A Robin wall in a linear-plus-cubic potential

(a) A particle on x > 0, with ψ′(0) = −3ψ(0), has H = −d²/dx² + V with V = x³/4 + x/4 (ħ²/2m = 1). Enclose its lowest energy E₀.
(b) As in (a), with V = x³/4 + x.
(c) As in (a), with V = x³/4 + 4x.

Bounds are rounded outwards (lower ones down, upper ones up). Gaps and percentages come from the rounded numbers as printed.

(a) The energy is ∫(ψ′² + Vψ²) − 3ψ(0)². Completing the square with any W gives ∫((ψ′ + Wψ)² + Uψ²), with U = V + W′ − W², plus a boundary term. The boundary term is (W(0) − 3)ψ(0)², so W(0) = 3 gives E₀ ≥ inf U.

For W = 3, U = x³/4 + x/4 − 9, and
  U + 9 = x³/4 + x/4 ≥ 0
so E₀ ≥ −9.

With W = 3 + ax, inf U is largest near a = 0.0450. For W = 3 + 9x/200, U = x³/4 + x/4 + 9/200 − (81x²/40000 + 27x/100 + 9), and
  U + 3583/400 = x³/4 − 81x²/40000 − x/50 + 1/400 = (1/4)x(x − 1/5)² + (9/100)(x − 1/6)² + 319x²/40000 ≥ 0
so E₀ ≥ −3583/400 = −8.9575.

Upper bound. In this form of the energy a trial state needs no condition at 0. Take ψ = (1 + x/3)φ with φ = e^(−10x/3), so that ψ′/φ = −10x/9 − 3. Averaging over the normalized φ², ⟨xⁿ⁺¹⟩/⟨xⁿ⟩ = 3(n + 1)/20, so ⟨x⟩ = 3/20, ⟨x²⟩ = 9/200, ⟨x³⟩ = 81/4000, ⟨x⁴⟩ = 243/20000 and ⟨x⁵⟩ = 729/80000. Then
  norm = ⟨x²/9 + 2x/3 + 1⟩ = 1/200 + 1/10 + 1 = 221/200
  kinetic = ⟨100x²/81 + 20x/3 + 9⟩ = 1/18 + 1 + 9 = 181/18
  potential = ⟨x⁵/36 + x⁴/6 + 5x³/18 + x²/6 + x/4⟩ = 81/320000 + 81/40000 + 9/1600 + 3/400 + 3/80 = 16929/320000
Also ψ(0)²/∫φ² = 20/3, so E₀ ≤ (181/18 + 16929/320000 − 20)/(221/200) < −8.95162.

So −8.95750 ≤ E₀ ≤ −8.95162, a gap of 12% of the height above the sum of min V and the bare contact level (0.0483). Numerically (uncertified) E₀ ≈ −8.951696. On the same scale the lower bounds −9.00000 and −8.95750 miss it by 100% and 12%, and the upper by 0.16%.

(b) The boundary term is (W(0) − 3)ψ(0)², so W(0) = 3 gives E₀ ≥ inf U.

For W = 3, U = x³/4 + x − 9, and
  U + 9 = x³/4 + x ≥ 0
so E₀ ≥ −9.

With W = 3 + ax, inf U is largest near a = 0.169. For W = 3 + x/6, U = x³/4 + x + 1/6 − (x²/36 + x + 9), and
  U + 17667/2000 = x³/4 − x²/36 + 1/6000 = (x − 1/10)²(x/4 + 1/60) + x²/180 + x/1200 ≥ 0
so E₀ ≥ −17667/2000 = −8.8335.

Upper bound. Take ψ = (1 + x/2)φ with φ = e^(−7x/2), so that ψ′/φ = −7x/4 − 3. Averaging over the normalized φ², ⟨xⁿ⁺¹⟩/⟨xⁿ⟩ = (n + 1)/7, so ⟨x⟩ = 1/7, ⟨x²⟩ = 2/49, ⟨x³⟩ = 6/343, ⟨x⁴⟩ = 24/2401 and ⟨x⁵⟩ = 120/16807. Then
  norm = ⟨x²/4 + x + 1⟩ = 1/98 + 1/7 + 1 = 113/98
  kinetic = ⟨49x²/16 + 21x/2 + 9⟩ = 1/8 + 3/2 + 9 = 85/8
  potential = ⟨x⁵/16 + x⁴/4 + x³/2 + x² + x⟩ = 15/33614 + 6/2401 + 3/343 + 2/49 + 1/7 = 6567/33614
Also ψ(0)²/∫φ² = 7, so E₀ ≤ (85/8 + 6567/33614 − 21)/(113/98) < −8.82835.

So −8.83350 ≤ E₀ ≤ −8.82835, a gap of 3.0% of the height above the sum of min V and the bare contact level (0.172). Numerically (uncertified) E₀ ≈ −8.828438. On the same scale the lower bounds −9.00000 and −8.83350 miss it by 100% and 2.9%, and the upper by 0.051%.

(c) The boundary term is (W(0) − 3)ψ(0)², so W(0) = 3 gives E₀ ≥ inf U.

For W = 3, U = x³/4 + 4x − 9, and
  U + 9 = x³/4 + 4x ≥ 0
so E₀ ≥ −9.

With W = 3 + ax/(x + 2), inf U is largest near a = 1.31. For W = 3 + 5x/(4(x + 2)), U = x³/4 + 4x + 5/(2(x + 2)²) − (17x + 24)²/(16(x + 2)²), and
  (x + 2)²(U + 1679/200) = x⁵/4 + x⁴ + 5x³ + 2533x²/400 − 71x/50 + 2/25 = (5041/800)(x − 8/71)² + x⁵/4 + x⁴ + 5x³ + x²/32 ≥ 0
so E₀ ≥ −1679/200 = −8.395.

With W = 3 + ax/(x + 5), inf U is largest near a = 3.25. For W = 3 + 13x/(4(x + 5)), U = x³/4 + 4x + 65/(4(x + 5)²) − 25(5x + 12)²/(16(x + 5)²), and
  (x + 5)²(U + 1673/200) = x⁵/4 + 5x⁴/2 + 41x³/4 + 3721x²/400 − 77x/20 + 3/8 = (1/4)x³(x + 5)² + 4x(x − 1/4)² + (1681/150)(x − 15/82)² + 23x²/240 ≥ 0
so E₀ ≥ −1673/200 = −8.365.

Upper bound. Take ψ = (1 + 3x/2 + 3x²/4)φ with φ = e^(−9x/2), so that ψ′/φ = −27x²/8 − 21x/4 − 3. Averaging over the normalized φ², ⟨xⁿ⁺¹⟩/⟨xⁿ⟩ = (n + 1)/9, so ⟨x⟩ = 1/9, ⟨x²⟩ = 2/81, ⟨x³⟩ = 2/243, ⟨x⁴⟩ = 8/2187, ⟨x⁵⟩ = 40/19683, ⟨x⁶⟩ = 80/59049 and ⟨x⁷⟩ = 560/531441. Then
  norm = ⟨9x⁴/16 + 9x³/4 + 15x²/4 + 3x + 1⟩ = 1/486 + 1/54 + 5/54 + 1/3 + 1 = 703/486
  kinetic = ⟨729x⁴/64 + 567x³/16 + 765x²/16 + 63x/2 + 9⟩ = 1/24 + 7/24 + 85/72 + 7/2 + 9 = 1009/72
  potential = ⟨9x⁷/64 + 9x⁶/16 + 51x⁵/16 + 39x⁴/4 + 61x³/4 + 12x² + 4x⟩ = 35/236196 + 5/6561 + 85/13122 + 26/729 + 61/486 + 8/27 + 4/9 = 214775/236196
Also ψ(0)²/∫φ² = 9, so E₀ ≤ (1009/72 + 214775/236196 − 27)/(703/486) < −8.34897.

So −8.36500 ≤ E₀ ≤ −8.34897, a gap of 2.5% of the height above the sum of min V and the bare contact level (0.651). Numerically (uncertified) E₀ ≈ −8.349175. On the same scale the lower bounds −9.00000, −8.39500 and −8.36500 miss it by 100%, 7.0% and 2.4%, and the upper by 0.031%.